Li₃He¹⁰⁺ as a long rectangle, lowest π state: a lower bound from the local energy, built term by term

An electron moves around these fixed nuclei, with positions (x, y, z) in bohr:
  1: charge 2 at (1.46, 0.73, 0)
  2: charge 3 at (1.46, −0.47, 0)
  3: charge 3 at (−0.94, 0.73, 0)
  4: charge 3 at (−0.94, −0.47, 0)
E is the lowest level that is odd in z. In atomic units, without the constant repulsion between the nuclei, H = −∇²/2 + V, where V is the sum over the nuclei of −(charge)/(distance from the nucleus). The lowest such state is χ = z times a positive function, as it has no nodes beyond those that its symmetry forces. Since ∇²χ = 0, ∇²(χf) = χΔf, where Δf = ∇²f + 2∇χ·∇f/χ.
A variational calculation with many Gaussians gives E ≈ −5.332 (computed). The task is to prove a lower bound without a basis set.

Terms that are alike share a coefficient, and are written as sums:
  Σ is over all the nuclei
  Σ_A is over nucleus 1
  Σ_B is over nucleus 2
  Σ_C is over nucleus 3
  Σ_D is over nucleus 4
  Σ_K is over the pair (1, 2), 1.2 apart
  Σ_L is over the pair (3, 4), 1.2 apart
  Σ_M is over the pair (1, 3), 2.4 apart
  Σ_N is over the pair (2, 4), 2.4 apart
  Σ_O is over the pair (1, 4), 2.7 apart
  Σ_P is over the pair (2, 3), 2.7 apart
Inside a sum, a is the electron's distance from the first nucleus and b from the second. So |∇a| = 1 and Δa = 4/a, and c = ∇a·∇b is the cosine of the angle between the directions to the two nuclei. Also r² = x² + y² + z².

The local energy of φ = χ exp(−S) is
  W = Hφ/φ = V + ΔS/2 − |∇S|²/2.
For any state ψ of this symmetry, integration by parts gives ⟨ψ|H − W|ψ⟩ = ∫|∇ψ − ψ∇φ/φ|²/2 ≥ 0, so E ≥ inf W (Barta's inequality). Here S must be finite inside the region. It may have cusps, but no kink across a surface, which would add a delta function to W. W is concave in the coefficients of S, so optimizing them is a convex problem with one constraint for each configuration, and only a few constraints are active. Adding a multiple of f to S changes W at the rate Δf/2 − ∇S·∇f. It can raise the best bound by at most its coefficient times the sum of these rates, weighted by the active constraints' Lagrange multipliers. Limits are for ε → 0⁺. Where W diverges, the constraint is that its leading coefficient is not negative, and the rates are those of that coefficient. The rates use the printed coefficients. Multipliers and optimized values are only computed. The multipliers add up to 1, apart from those where W diverges, and negligible ones are left out. “Proved” means that W ≥ the bound was verified for all configurations by interval arithmetic on boxes, with 1/r as a coordinate far away, and with each pole bounded through its coefficient. Proved bounds are rounded down, and the gaps and their percentages come from the bounds and E as printed.

Start with S = α Σ_A(a) + β Σ_B(a) + γ Σ_C(a) + δ Σ_D(a), a product of orbitals on all the nuclei. W's poles at the nuclei must not be negative, so α ≥ 1, β ≥ 3/2, γ ≥ 3/2 and δ ≥ 3/2. But far away all the ∇a are parallel, so |∇S|² tends to at least 121/4, and the best bound is only −121/8. S needs each cusp only near its own nucleus.

Each new term comes from a scan of simple ones, with additive constants sized from the variational calculation. Every candidate in turn is added, with all the coefficients roughly optimized, and one is picked by how close its bound comes to the computed E, with a penalty for a long formula. The other candidates shown are sampled afterwards, favouring those that gain, but leaving out any that beat it or nearly tie. Pairs of the candidates shown are tried too, though some may be skipped. A pair is kept only if it looks clearly better than those tried that include the term picked and have no tiny coefficient. The search also tries dropping a term that it added earlier, or changing any additive constant in it. These tries are reported only when they are adopted.

Round 1. About 460 candidates are tried for a term ηf, including these:
  f = z²/(3 + r²)², Δf = 6/(3 + r²)² − 36z²/(3 + r²)³ + 24r²z²/(3 + r²)⁴.
  f = Σ_M(1/(a² + b²)), Δf = Σ_M(−20/(a² + b²)² + 8a²/(a² + b²)³ + 8b²/(a² + b²)³ + 16abc/(a² + b²)³).
  f = Σ_M(ab/(3 + a + b)), Δf = Σ_M(4a/(b(3 + a + b)) + 4b/(a(3 + a + b)) + 2c/(3 + a + b) − 2a(3 + c)/(3 + a + b)² − 2b(3 + c)/(3 + a + b)² + 4ab(1 + c)/(3 + a + b)³).
  f = Σ_L((a − b)²/(a + b)²), Δf = Σ_L(8(a − b)/(a(a + b)²) − 8(a − b)/(b(a + b)²) + 4(1 − c)/(a + b)² − 8(a − b)²/(a(a + b)³) − 8(a − b)²/(b(a + b)³) + 12(1 + c)(a − b)²/(a + b)⁴).
  f = ln(Σ(exp(−0.8a))), for which, with m for the sum, ∇m = Σ((−0.8 exp(−0.8a))∇a), Δm = Σ((0.64 − 3.2/a) exp(−0.8a)) and Δf = Δm/m − |∇m|²/m².
  f = Σ_N((a − b)³), Δf = Σ_N(−12a²/b + 48a + 12b²/a − 48b − 12ac + 12bc).
  f = Σ_M(a/(1 + b)), Δf = Σ_M(4/(a(1 + b)) − 4a/(b(1 + b)²) − 2c/(1 + b)² + 2a/(1 + b)³).
With all the coefficients optimized again:
  f | best η | bound
  z²/(3 + r²)² | no gain (meaning under about 1% of what is left to gain)
  Σ_M(1/(a² + b²)) | no gain
  Σ_M(ab/(3 + a + b)) | 4.7 | −8.66
  Σ_L((a − b)²/(a + b)²) | −0.85 | −11.37
  ln(Σ(exp(−0.8a))) | −3.0 | −5.53
  Σ_N((a − b)³) | no gain
  Σ_M(a/(1 + b)) | −3.2 | −10.97
Keep ln(Σ(exp(−0.8a))), so that S = α Σ_A(a) + β Σ_B(a) + γ Σ_C(a) + δ Σ_D(a) + η ln(Σ(exp(−0.8a))).
With η = −3, δ = 0.1, γ = 0.3, β = 0.27 and α = −0.3, E ≥ −5.54 is proved, which leaves a gap of 0.21 to the computed E.
At the optimum, the active constraints are:
  (1) (−0.74, −0.1, 0.85), 0.95 from nucleus 4: multiplier 0.78
  (2) (−0.78, 1.44, 0), 0.73 from nucleus 3: multiplier 0.13
  (3) (2.1, −0.3, 0), 0.66 from nucleus 2: multiplier 0.09

Round 2. About 430 candidates are tried for a term ζf, including these:
  f = Σ_P((a − b)⁴), Δf = Σ_P(16(a − b)³/a − 16(a − b)³/b + 24(1 − c)(a − b)²).
  f = ln(5 Σ_A(exp(−1.2a)) + Σ_B(exp(−1.2a)) + Σ_C(exp(−1.2a)) + Σ_D(exp(−1.2a))).
  f = 1/Σ(1/(0.5 + a)), for which, with m for the sum, ∇m = Σ((−1/(0.5 + a)²)∇a), Δm = Σ(2/(0.5 + a)³ − 4/(a(0.5 + a)²)) and Δf = 2|∇m|²/m³ − Δm/m².
  f = Σ_A(1/(3 + a²)), Δf = Σ_A(8a²/(3 + a²)³ − 10/(3 + a²)²).
  f = ln(Σ_A(exp(−3a)) + 30 Σ_B(exp(−3a)) + Σ_C(exp(−3a)) + Σ_D(exp(−3a))).
With all the coefficients optimized again:
  f | rates at (1), (2), (3) | weighted sum | best ζ | bound
  Σ_P((a − b)⁴) | 17, −24, −150 | −3.4 | no gain
  ln(5 Σ_A(exp(−1.2a)) + Σ_B(exp(−1.2a)) + Σ_C(exp(−1.2a)) + Σ_D(exp(−1.2a))) | 0.14, 0.34, −0.13 | 0.14 | 0.78 | −5.468
  1/Σ(1/(0.5 + a)) | −0.013, −0.10, −0.0034 | −0.023 | −0.34 | −5.529
  Σ_A(1/(3 + a²)) | 0.023, 0.018, −0.0094 | 0.019 | 2.6 | −5.511
  ln(Σ_A(exp(−3a)) + 30 Σ_B(exp(−3a)) + Σ_C(exp(−3a)) + Σ_D(exp(−3a))) | 1.2, −0.40, −2.0 | 0.70 | 0.038 | −5.524
Keep ln(5 Σ_A(exp(−1.2a)) + Σ_B(exp(−1.2a)) + Σ_C(exp(−1.2a)) + Σ_D(exp(−1.2a))), so that S = α Σ_A(a) + β Σ_B(a) + γ Σ_C(a) + δ Σ_D(a) + η ln(Σ(exp(−0.8a))) + ζ ln(5 Σ_A(exp(−1.2a)) + Σ_B(exp(−1.2a)) + Σ_C(exp(−1.2a)) + Σ_D(exp(−1.2a))).
With ζ = 0.8, η = −4.4, δ = 0.16, γ = 0.04, β = −0.15 and α = 0.1, E ≥ −5.476 is proved, which leaves a gap of 0.14.
At the optimum, the active constraints are:
  (1) (−0.41, 0.33, 0.89), 1.1 from nucleus 3: multiplier 0.69
  (2) (−1.1, −1.1, 0), 0.65 from nucleus 4: multiplier 0.24
  (3) (−1.19, 1.08, 0), 0.43 from nucleus 3: multiplier 0.07

Round 3. About 420 candidates are tried for a term κf, including these:
  f = Σ_K(ln(0.3 + (a − b)²)), Δf = Σ_K(8(a − b)/(a(0.3 + (a − b)²)) − 8(a − b)/(b(0.3 + (a − b)²)) + 4(1 − c)/(0.3 + (a − b)²) + 8(a − b)²(c − 1)/(0.3 + (a − b)²)²).
  f = √(3 + r²), Δf = 5/√(3 + r²) − r²/((3 + r²)√(3 + r²)).
  f = Σ_O(ab/(a + b)), Δf = Σ_O(4a/(b(a + b)) + 4b/(a(a + b)) + 2c/(a + b) − 2a(3 + c)/(a + b)² − 2b(3 + c)/(a + b)² + 4ab(1 + c)/(a + b)³).
  f = Σ_N((a − b)⁴), Δf = Σ_N(16(a − b)³/a − 16(a − b)³/b + 24(1 − c)(a − b)²).
  f = Σ_N((a − b)³).
  f = ln(Σ_A(exp(−0.8a)) + Σ_B(exp(−0.8a)) + 0.03 Σ_C(exp(−0.8a)) + Σ_D(exp(−0.8a))).
With all the coefficients optimized again:
  f | rates at (1), (2), (3) | weighted sum | best κ | bound
  Σ_K(ln(0.3 + (a − b)²)) | 0.755, −1.47, −1.16 | 0.087 | no gain
  √(3 + r²) | 0.41, −0.55, −0.70 | 0.10 | 1.1 | −5.394
  Σ_O(ab/(a + b)) | −0.12, 0.20, −0.64 | −0.080 | −0.73 | −5.427
  Σ_N((a − b)⁴) | 9.9, −12, 2.7 | 4.1 | no gain
  Σ_N((a − b)³) | 5.9, −7.5, −0.26 | 2.3 | 0.0037 | −5.464
  ln(Σ_A(exp(−0.8a)) + Σ_B(exp(−0.8a)) + 0.03 Σ_C(exp(−0.8a)) + Σ_D(exp(−0.8a))) | −0.0089, −0.068, 0.87 | 0.038 | 0.28 | −5.462
Keep √(3 + r²), so that S = α Σ_A(a) + β Σ_B(a) + γ Σ_C(a) + δ Σ_D(a) + η ln(Σ(exp(−0.8a))) + ζ ln(5 Σ_A(exp(−1.2a)) + Σ_B(exp(−1.2a)) + Σ_C(exp(−1.2a)) + Σ_D(exp(−1.2a))) + κ√(3 + r²).
With κ = 1.1, ζ = 0.9, η = −5.37, δ = −0.32, γ = −0.38, β = −0.58 and α = −0.08, E ≥ −5.396 is proved, which leaves a gap of 0.064.
At the optimum, the active constraints are:
  (1) (−0.1, 0.5, 1.4), 1.6 from nucleus 3: multiplier 0.38
  (2) (−0.79, 0.29, 0.57), 0.74 from nucleus 3: multiplier 0.3
  (3) (−1.06, −0.77, 0.64), 0.72 from nucleus 4: multiplier 0.19
  (4) (1.48, −0.08, 0.69), 0.79 from nucleus 2: multiplier 0.13

Round 4. About 410 candidates are tried for a term νf, including these:
  f = Σ_N(a/(3 + b)), Δf = Σ_N(4/(a(3 + b)) − 4a/(b(3 + b)²) − 2c/(3 + b)² + 2a/(3 + b)³).
  f = x/(3 + r²), Δf = 8r²x/(3 + r²)³ − 14x/(3 + r²)².
  f = Σ_O((a − b)³), Δf = Σ_O(−12a²/b + 48a + 12b²/a − 48b − 12ac + 12bc).
  f = x²/(0.3 + r²), Δf = 2/(0.3 + r²) − 18x²/(0.3 + r²)² + 8r²x²/(0.3 + r²)³.
  f = Σ_B(a²/(3 + a)), Δf = Σ_B(10/(3 + a) − 8a/(3 + a)² + 2a²/(3 + a)³).
  f = xy/√(3 + r²), Δf = 3r²xy/((3 + r²)²√(3 + r²)) − 9xy/((3 + r²)√(3 + r²)).
With all the coefficients optimized again:
  f | rates at (1), (2), (3), (4) | weighted sum | best ν | bound
  Σ_N(a/(3 + b)) | 0.015, −0.043, −0.22, 0.19 | −0.024 | −0.42 | −5.387
  x/(3 + r²) | −0.072, 0.20, 0.12, −0.16 | 0.035 | 0.53 | −5.383
  Σ_O((a − b)³) | 1.2, 6.4, −18, 0.16 | −1.0 | −0.0013 | −5.393
  x²/(0.3 + r²) | 0.43, −0.67, −0.13, −0.64 | −0.15 | −0.020 | −5.392
  Σ_B(a²/(3 + a)) | −0.19, 0.30, −0.33, 0.54 | 0.025 | 0.043 | −5.393
  xy/√(3 + r²) | −0.053, 0.16, −0.99, 0.025 | −0.16 | −0.056 | −5.390
Keep x/(3 + r²), so that S = α Σ_A(a) + β Σ_B(a) + γ Σ_C(a) + δ Σ_D(a) + η ln(Σ(exp(−0.8a))) + ζ ln(5 Σ_A(exp(−1.2a)) + Σ_B(exp(−1.2a)) + Σ_C(exp(−1.2a)) + Σ_D(exp(−1.2a))) + κ√(3 + r²) + νx/(3 + r²).
With ν = 0.5, κ = 1.1, ζ = 0.7, η = −4.98, δ = −0.34, γ = −0.364, β = −0.482 and α = −0.099, E ≥ −5.386 is proved, which leaves a gap of 0.054.
At the optimum, the active constraints are:
  (1) (−0.44, 0.47, 1.33), 1.4 from nucleus 3: multiplier 0.55
  (2) (−1.09, −0.75, 0.47), 0.57 from nucleus 4: multiplier 0.18
  (3) (1.14, −0.04, 0.55), 0.77 from nucleus 2: multiplier 0.12
  (4) (−0.5, 0.3, 0), 0.62 from nucleus 3: multiplier 0.1
  (5) (−1, 0.6, 0.4), 0.42 from nucleus 3: multiplier 0.05

Round 5. About 410 candidates are tried for a term τf, including these:
  f = ln(0.03 Σ_A(exp(−0.8a)) + Σ_B(exp(−0.8a)) + Σ_C(exp(−0.8a)) + Σ_D(exp(−0.8a))).
  f = x²y²/(1 + r²)², Δf = 2x²/(1 + r²)² + 2y²/(1 + r²)² − 52x²y²/(1 + r²)³ + 24r²x²y²/(1 + r²)⁴.
  f = Σ_K(a/(1 + b)), Δf = Σ_K(4/(a(1 + b)) − 4a/(b(1 + b)²) − 2c/(1 + b)² + 2a/(1 + b)³).
  f = xy/√(1 + r²), Δf = 3r²xy/((1 + r²)²√(1 + r²)) − 9xy/((1 + r²)√(1 + r²)).
With all the coefficients optimized again:
  f | rates at (1), (2), (3), (4), (5) | weighted sum | best τ | bound
  ln(0.03 Σ_A(exp(−0.8a)) + Σ_B(exp(−0.8a)) + Σ_C(exp(−0.8a)) + Σ_D(exp(−0.8a))) | 0.61, −0.31, −0.75, −1.5, −1.5 | −0.035 | −1.1 | −5.372
  x²y²/(1 + r²)² | 0.028, −0.41, 0.19, −0.010, −0.23 | −0.048 | −0.027 | −5.383
  Σ_K(a/(1 + b)) | 0.00034, −0.19, 0.37, 0.22, 0.017 | 0.033 | 0.058 | −5.383
  xy/√(1 + r²) | 0.095, −1.5, 0.0048, 0.29, 0.84 | −0.15 | −0.018 | −5.382
Keep ln(0.03 Σ_A(exp(−0.8a)) + Σ_B(exp(−0.8a)) + Σ_C(exp(−0.8a)) + Σ_D(exp(−0.8a))), so that S = α Σ_A(a) + β Σ_B(a) + γ Σ_C(a) + δ Σ_D(a) + η ln(Σ(exp(−0.8a))) + ζ ln(5 Σ_A(exp(−1.2a)) + Σ_B(exp(−1.2a)) + Σ_C(exp(−1.2a)) + Σ_D(exp(−1.2a))) + κ√(3 + r²) + νx/(3 + r²) + τ ln(0.03 Σ_A(exp(−0.8a)) + Σ_B(exp(−0.8a)) + Σ_C(exp(−0.8a)) + Σ_D(exp(−0.8a))).
With τ = −1, ν = 0.7, κ = 1, ζ = 0.3, η = −3.1, δ = −0.274, γ = −0.288, β = −0.39 and α = −0.035, E ≥ −5.374 is proved, which leaves a gap of 0.042.
At the optimum, the active constraints are:
  (1) (−0.9, 0, 1.3), 1.4 from nucleus 4: multiplier 0.43
  (2) (1.2, 0.1, 0.6), 0.87 from nucleus 2: multiplier 0.21
  (3) (−0.35, 0.19, 0), 0.80 from nucleus 3: multiplier 0.15
  (4) (−1.18, −0.72, 0.85), 0.92 from nucleus 4: multiplier 0.11
  (5) (−1.4, 0.6, 0), 0.48 from nucleus 3: multiplier 0.06
  (6) (−1.4, −0.5, 0.3), 0.55 from nucleus 4: multiplier 0.04

Round 6. About 400 candidates are tried for a term ξf, including these:
  f = Σ_K(ab/(1 + a + b)), Δf = Σ_K(4a/(b(1 + a + b)) + 4b/(a(1 + a + b)) + 2c/(1 + a + b) − 2a(3 + c)/(1 + a + b)² − 2b(3 + c)/(1 + a + b)² + 4ab(1 + c)/(1 + a + b)³).
  f = Σ_K(a/(1 + b)).
  f = Σ_M(a/(1 + b)).
  f = Σ_M(a/(3 + b)), Δf = Σ_M(4/(a(3 + b)) − 4a/(b(3 + b)²) − 2c/(3 + b)² + 2a/(3 + b)³).
  f = Σ_N(a/(a + b)), Δf = Σ_N(4/(a(a + b)) − 2(3 + c)/(a + b)² − 4a/(b(a + b)²) + 4a(1 + c)/(a + b)³).
One more from the sample is left out, because its weighted sum of rates is unreliable.
With all the coefficients optimized again:
  f | rates at (1), (2), (3), (4), (5), (6) | weighted sum | best ξ | bound
  Σ_K(ab/(1 + a + b)) | −0.35, 0.48, 0.89, −0.50, −0.68, −0.69 | −0.040 | −0.26 | −5.365
  Σ_K(a/(1 + b)) | −0.068, 0.62, 0.24, −0.14, −0.089, −0.14 | 0.11 | 0.091 | −5.367
  Σ_M(a/(1 + b)) | 0.117, 0.478, 0.437, 0.0224, −3.53, −0.415 | −0.0097 | no gain
  Σ_M(a/(3 + b)) | −0.0608, 0.294, 0.327, −0.126, −0.950, −0.316 | 0.0011 | no gain
  Σ_N(a/(a + b)) | 0.076, 0.25, −0.15, 0.030, −0.13, −0.31 | 0.046 | 0.050 | −5.371
Keep Σ_K(ab/(1 + a + b)), so that S = α Σ_A(a) + β Σ_B(a) + γ Σ_C(a) + δ Σ_D(a) + η ln(Σ(exp(−0.8a))) + ζ ln(5 Σ_A(exp(−1.2a)) + Σ_B(exp(−1.2a)) + Σ_C(exp(−1.2a)) + Σ_D(exp(−1.2a))) + κ√(3 + r²) + νx/(3 + r²) + τ ln(0.03 Σ_A(exp(−0.8a)) + Σ_B(exp(−0.8a)) + Σ_C(exp(−0.8a)) + Σ_D(exp(−0.8a))) + ξ Σ_K(ab/(1 + a + b)).
With ξ = −0.25, τ = −1.06, ν = 0.66, κ = 1.1, ζ = 0.38, η = −3.24, δ = −0.312, γ = −0.3305, β = −0.394 and α = 0.025, E ≥ −5.366 is proved, which leaves a gap of 0.034.

In all, S = 0.025 Σ_A(a) − 0.394 Σ_B(a) − 0.3305 Σ_C(a) − 0.312 Σ_D(a) − 3.24 ln(Σ(exp(−0.8a))) + 0.38 ln(5 Σ_A(exp(−1.2a)) + Σ_B(exp(−1.2a)) + Σ_C(exp(−1.2a)) + Σ_D(exp(−1.2a))) + 1.1√(3 + r²) + 0.66x/(3 + r²) − 1.06 ln(0.03 Σ_A(exp(−0.8a)) + Σ_B(exp(−0.8a)) + Σ_C(exp(−0.8a)) + Σ_D(exp(−0.8a))) − 0.25 Σ_K(ab/(1 + a + b))
gives E ≥ −5.366. The gap is 0.64% of the binding energy, −E.